Gap of a frustration-free condensate with 3 modes

N bosons with annihilators a, b, c have the Hamiltonian H/N, where H = B₁†B₁ + 2B₂†B₂ + 2B₃†B₃ and
B₁ = a² − b²
B₂ = ab − bc
B₃ = ac − bc
Bound the least nonzero level Δ as N → ∞.

All bounds are rounded outwards (lower ones down, upper ones up). The percentage width comes from the printed bounds.

H is a sum of positive terms hᵢⱼ, one for each pair of particles. On monomials in the creation operators it acts by differentiation, and is an integer matrix. Two particles: H = [[2,−2], [−2,2]] on a²,b²; H = [[2,0,−2], [0,2,−2], [−2,−2,4]] on ab,ac,bc; and H = 0 on any other pair. So a pair term has norm 6.

Upper bounds. A condensate φ on which every B vanishes has zero energy. Move one boson to an eigenvector of the weighted sum of ∇B∇Bᵀ/|φ|². That state is an eigenstate of H/N up to an error of order 1/√N, so each nonzero eigenvalue x is at least Δ. For example, by amplitudes a:b:c,
0:0:1 has [[2,−2,0], [−2,4,0], [0,0,0]], x(x² − 6x + 4) = 0, so Δ ≤ 3 − √5 ≤ 0.7640.
1:1:1 has [[8,−6,−2], [−6,6,0], [−2,0,2]]/3, x(3x² − 16x + 12) = 0, so Δ ≤ (8 − 2√7)/3 ≤ 0.9029.

Lower bounds. H² sums products of pair terms that coincide (≥ 0), share one particle (T) or are disjoint (R ≥ 0). If T + tR ≥ κH for n particles and some fixed t, averaging over the n-subsets of N particles gives T + tR(n − 3)/(N − 3) ≥ κH(N − 2)/(n − 2). For large N the left side is at most H², so Δ ≥ κ/(n − 2). For n = 3, κ is the least generalized eigenvalue away from the zero mode. On the class of connected states on which H acts:
a³,a²b,a²c,ab²,abc,ac²,b³,b²c,bc²: H = [[6,0,0,−2,0,0,0,0,0], [0,6,0,0,−2,0,−6,0,0], [0,0,6,0,−2,0,0,−2,0], [−6,0,0,6,0,0,0,−4,0], [0,−4,−4,0,8,0,0,−4,−4], [0,0,0,0,0,4,0,0,−4], [0,−2,0,0,0,0,6,0,0], [0,0,−2,−4,−2,0,0,10,0], [0,0,0,0,−2,−4,0,0,8]], T = [[24,0,0,−16,0,0,0,8,0], [0,32,0,0,−16,0,−48,8,8], [0,0,24,8,−12,0,0,−16,8], [−48,0,8,40,4,0,0,−40,0], [0,−32,−24,8,56,8,24,−40,−40], [0,0,0,0,4,16,0,0,−24], [0,−16,0,0,4,0,24,0,0], [24,8,−16,−40,−20,0,0,72,8], [0,8,8,0,−20,−24,0,8,40]], (κ − 4)²(κ⁶ − 20κ⁵ + 118κ⁴ − 106κ³ − 584κ² + 24κ + 320) = 0, κ = −1.398
That proves nothing.

Lower bounds on Δ as n grows. Knabe's version uses only the n-particle gap ε and the pair term's norm, and the other columns are κ/(n − 2):
n | largest matrix | gap ε of H ≥ | Knabe (ε − 6)/(n − 2) | t = 0 | t = 1 | t = 100 | seconds
3 | 9 | 1.442 | none | fails (≈ −1.4) | fails (≈ −1.4) | fails (≈ −1.4) | 0.01
4 | 14 | 2.022 | none | fails (≈ −0.73) | fails (≈ −0.37) | 0.239 | 0.01
5 | 20 | 2.454 | none | fails (≈ −0.37) | fails (≈ −0.090) | 0.530 | 0.01
7 | 35 | 3.512 | none | fails (≈ −0.14) | 0.163 | 0.700 | 0.02
10 | 65 | 5.599 | none | fails (≈ −0.0053) | 0.368 | 0.7556 | 0.03
15 | 135 | 9.742 | 0.287 | 0.0821 | 0.562 | 0.7608 | 0.09
25 | 350 | 17.56 | 0.502 | 0.144 | 0.664 | 0.7622 | 0.7

So 0.7622 ≤ Δ ≤ 0.7640, a width of 0.24% of the upper bound. A worst state (uncertified) at n = 25, t = 100 has mean composition 3:1:96%, against 0:0:100% for the best condensate above.